Half molecule, half atom: a lower bound for masses 1, 1/2 and 2 and charges −1, −1 and 2

In the 3D continuum (ħ = 1), three particles with masses 1, 1/2 and 2 and charges −1, −1 and 2 have
H = p₁²/2 + p₂² + p₃²/4 + 1/r₁₂ − 2/r₁₃ − 2/r₂₃.
E is the bottom of the spectrum at zero total momentum.

Final and intermediate bounds are rounded outwards (lower ones down, upper ones up), with their coefficients and those of P rounded in the safe direction. Gaps come from the printed bounds.

1. The split. H is the sum of a molecule with 1 and 2 fixed and an atom with 3 fixed, so E is at least the sum of their lowest energies:
H′ = p₃²/4 + 0.64(1.05/r₁₂ − 1/r₁₃ − 1/r₂₃),
H″ = p₁²/2 + p₂² + 0.328/r₁₂ − 1.36/r₁₃ − 1.36/r₂₃.
By scaling, H′ is at least 2·0.64² times the least value of ε + 1.05/R, where ε is the lowest level of h = −∇²/2 − 1/r₁ − 1/r₂ with centres R apart.

2. The molecule at a few distances. Put ξ = (r₁ + r₂)/R, η = (r₂ − r₁)/R, x = η² and ψ = (ξ + c)^σ·e^(−pξ)P(x), with σ = 2R/(2p) − 1. Then hψ/ψ + 2p²/R² = (GP/P − f)/(2r₁r₂), where y = 1/(ξ + c),
f = σ[2pc + σ + 1 − 2(p(c² − 1) + cσ)y + (σ − 1)(c² − 1)y²] and GP = (1 − x)(p²P − 2P′ − 4xP″) + 4xP′.
By Barta's inequality, P > 0 and GP ≥ P·max f prove that h is at least −2p²/R². P comes from the power series, and a polynomial is nonnegative on [0, 1] if its coefficients' running sums are.
R = 1.6, p = 1.25: σ = 3.2/2.5 − 1 = 0.28, and c = 0.9 gives f ≤ 0.989 − 0.008y + 0.039y² ≤ 0.996 for 0 < y ≤ 1/1.9. P = 1 + 0.283x + 0.024x² has GP − 0.996P = 0.0005 + 0.0078195x + 0.0514085x² − 0.0375x³ ≥ 0. So R²ε ≥ −3.125.
R = 3.8, p = 2.43: σ = 7.6/4.86 − 1 ≈ 0.56379, and c = 0.895 gives f ≤ 3.334 − 0.023y + 0.049y² ≤ 3.336 for 0 < y ≤ 1/1.895. P = 1 + 1.284x + 0.424x² + 0.066x³ has GP − 3.336P = 0.0009 + 0.0095676x + 0.007322x² + 0.4378698x³ − 0.3897234x⁴ ≥ 0. So R²ε ≥ −11.8098.
R = 8.7, p = 4.84: σ = 17.4/9.68 − 1 ≈ 0.79752, and c = 0.9 gives f ≤ 8.382 + 0.322y + 0.031y² ≤ 8.561 for 0 < y ≤ 1/1.9. P = 1 + 7.432x + 10.97x² + 6.945x³ + 2.463x⁴ + 0.569x⁵ has GP − 8.561P = 0.0006 + 0.0001072x + 0.0156028x² + 0.017815x³ + 0.0467178x⁴ + 13.3507046x⁵ − 13.3291664x⁶ ≥ 0. So R²ε ≥ −46.8512.

3. Between them. R²ε is concave, since in units of R the operator R²h is linear in R. So it lies above its chords, and for U = ε + 1.05/R:
R ≤ 0.75: the united atom gives R²ε ≥ −2R², and U ≥ −0.6.
0.75 to 1.6: R²ε ≥ 0.639 − 2.353R, so U ≥ 0.639/R² − 1.303/R ≥ −0.665, with the minimum at R ≈ 0.981.
1.6 to 3.8: R²ε ≥ 3.191 − 3.948R, so U ≥ 3.191/R² − 2.898/R ≥ −0.658, with the minimum at R ≈ 2.20.
3.8 to 8.7: R²ε ≥ 15.367 − 7.152R, so U ≥ 15.367/R² − 6.102/R ≥ −0.606, with the minimum at R ≈ 5.04.
R ≥ 8.7: ε rises with R (Lieb and Simon), so U ≥ −46.8512/8.7² ≥ −0.619.
So H′ ≥ −2·0.64²·0.665 ≥ −0.545.

4. The atom. Without 0.328/r₁₂ the ground state is exp(−1.36r₁₃ − 0.68r₂₃), at −0.9248 − 0.4624 = −1.3872, and the next level is 0.3468 higher. The bare ground state has ⟨r₁₂⟩ = 3/2.72 + 3/1.36 − (3·1.36² + 7·1.36·0.68 + 3·0.68²)/(2·2.04³) ≤ 2.520, so by Cauchy–Schwarz 0.328/r₁₂ is at least 0.328/2.520 times its projector. That lifts this one state and leaves the next level where it is.
H″ ≥ −1.3872 + min(0.328/2.520, 0.3468) ≥ −1.258. Together, E ≥ −0.545 − 1.258 = −1.803.

5. Bazley's bound on the whole of H. With p₃² dropped, the bare state exp(−2r₁₃ − r₂₃) has ⟨r₁₂⟩ = 185/108, and the same projection gives E ≥ −3 + min(1/(185/108), 3/4) = −447/185 ≥ −2.417.

6. A trial state. Any state's mean energy bounds E from above. Put r₁₂ = x + y, r₁₃ = x + z, r₂₃ = y + z, with volume r₁₂r₁₃r₂₃ dx dy dz. For the weight exp(−αx − βy − γz), let Π = αβγ. In units of 1/Π³, the overlap (the integral of 1) is 2(α + β + γ)(αβ + αγ + βγ) − 4Π, and the integral of 1/r₁₂ is 2α²β² + (α + β + γ)Π. By parts, ψ = e^(−F) has ⟨p²⟩ = ⟨∇²F⟩/2. Take ψ = exp(−5r₁₃/2 − r₂₃).
ψ² has (α, β, γ) = (5, 2, 7), Π = 70 and overlap 2·14·59 − 4·70 = 1372. 1/r₁₂ gives 2·10² + 980 = 1180, 1/r₁₃ gives 2·35² + 980 = 3430 and 1/r₂₃ gives 2·14² + 980 = 1372.
Then p₁² gives (5/2)·3430 = 8575, p₂² gives 1372 and p₃² gives (5/2)·3430 + 1372 = 9947. The kinetic energy is (1/2)·8575 + 1372 + (1/4)·9947 = 32585/4 and the net attraction is −1180 + 2·3430 + 2·1372 = 8424.
Multiplying the exponents by λ gives ⟨H⟩ ≤ 5.9375λ² − 6.1399λ. At λ ≈ 0.5170, E ≤ −6.1399²/(4·5.9375) ≤ −1.587.

Result: −1.803 ≤ E ≤ −1.587. Relative to the trial state's total binding, 1.587, the gaps are 13.6% (molecule plus atom) and 52.3% (Bazley). A large basis gives −1.604 (uncertified), 0.199 above the lower bound and 0.017 below the upper.

Second case. Three particles with masses 1, 1/2 and 2 and charges −1, −1 and 4 have
H = p₁²/2 + p₂² + p₃²/4 + 1/r₁₂ − 4/r₁₃ − 4/r₂₃.

1. The split.
H′ = p₃²/4 + 1.12(0.85/r₁₂ − 1/r₁₃ − 1/r₂₃),
H″ = p₁²/2 + p₂² + 0.048/r₁₂ − 2.88/r₁₃ − 2.88/r₂₃.
By scaling, H′ is at least 2·1.12² times the least value of ε + 0.85/R, where ε is the lowest level of h = −∇²/2 − 1/r₁ − 1/r₂ with centres R apart.

2. The molecule at a few distances.
R = 1.2, p = 0.997: σ = 2.4/1.994 − 1 ≈ 0.20361, and c = 0.92 gives f ≤ 0.6186 − 0.0139y + 0.0250y² ≤ 0.6186 for 0 < y ≤ 1/1.92. P = 1 + 0.187x has GP − 0.6186P = 0.001409 + 0.198192483x − 0.185879683x² ≥ 0. So R²ε ≥ −1.988018.
R = 2.7, p = 1.88: σ = 5.4/3.76 − 1 ≈ 0.43617, and c = 0.9 gives f ≤ 2.103 − 0.030y + 0.047y² ≤ 2.103 for 0 < y ≤ 1/1.9. P = 1 + 0.71x + 0.14x² has GP − 2.103P = 0.0114 + 0.061894x + 0.490972x² − 0.494816x³ ≥ 0. So R²ε ≥ −7.0688.
R = 5.7, p = 3.38: σ = 11.4/6.76 − 1 ≈ 0.68639, and c = 0.9 gives f ≤ 5.334 + 0.034y + 0.041y² ≤ 5.364 for 0 < y ≤ 1/1.9. P = 1 + 3.03x + 2.09x² + 0.66x³ has GP − 5.364P = 0.0004 + 0.038612x + 0.050304x² + 7.842868x³ − 7.540104x⁴ ≥ 0. So R²ε ≥ −22.8488.

3. Between them. R²ε is concave, since in units of R the operator R²h is linear in R. So it lies above its chords, and for U = ε + 0.85/R:
R ≤ 0.66: the united atom gives R²ε ≥ −2R², and U ≥ −0.713.
0.66 to 1.2: R²ε ≥ 0.494 − 2.069R, so U ≥ 0.494/R² − 1.219/R ≥ −0.753, with the minimum at R ≈ 0.811.
1.2 to 2.7: R²ε ≥ 2.077 − 3.388R, so U ≥ 2.077/R² − 2.538/R ≥ −0.776, with the minimum at R ≈ 1.64.
2.7 to 5.7: R²ε ≥ 7.133 − 5.26R, so U ≥ 7.133/R² − 4.41/R ≥ −0.682, with the minimum at R ≈ 3.23.
R ≥ 5.7: ε rises with R (Lieb and Simon), so U ≥ −22.8488/5.7² ≥ −0.704.
So H′ ≥ −2·1.12²·0.776 ≥ −1.95.

4. The atom. Without 0.048/r₁₂ the ground state is exp(−2.88r₁₃ − 1.44r₂₃), at −4.1472 − 2.0736 = −6.2208, and the next level is 1.5552 higher. The bare ground state has ⟨r₁₂⟩ = 3/5.76 + 3/2.88 − (3·2.88² + 7·2.88·1.44 + 3·1.44²)/(2·4.32³) ≤ 1.190, so by Cauchy–Schwarz 0.048/r₁₂ is at least 0.048/1.190 times its projector.
H″ ≥ −6.2208 + min(0.048/1.190, 1.5552) ≥ −6.19. Together, E ≥ −1.95 − 6.19 = −8.14.

5. Bazley's bound on the whole of H. With p₃² dropped, the bare state exp(−4r₁₃ − 2r₂₃) has ⟨r₁₂⟩ = 185/216, and the same projection gives E ≥ −12 + min(1/(185/216), 3) = −2004/185 ≥ −10.84.

6. A trial state. Take ψ = exp(−r₁₂/2 − 11r₁₃/2 − 5r₂₃/2).
ψ² has (α, β, γ) = (12, 6, 16), Π = 1152 and overlap 2·34·360 − 4·1152 = 19872. 1/r₁₂ gives 2·72² + 39168 = 49536, 1/r₁₃ gives 2·192² + 39168 = 112896 and 1/r₂₃ gives 2·96² + 39168 = 57600.
Then p₁² gives (1/2)·49536 + (11/2)·112896 = 645696, p₂² gives (1/2)·49536 + (5/2)·57600 = 168768 and p₃² gives (11/2)·112896 + (5/2)·57600 = 764928. The kinetic energy is (1/2)·645696 + 168768 + (1/4)·764928 = 682848 and the net attraction is −49536 + 4·112896 + 4·57600 = 632448.
Multiplying the exponents by λ gives ⟨H⟩ ≤ 34.37λ² − 31.82λ. At λ ≈ 0.4629, E ≤ −31.82²/(4·34.37) ≤ −7.36.

Result: −8.14 ≤ E ≤ −7.36. Relative to the trial state's total binding, 7.36, the gaps are 10.6% (molecule plus atom) and 47.3% (Bazley). A large basis gives −7.42 (uncertified).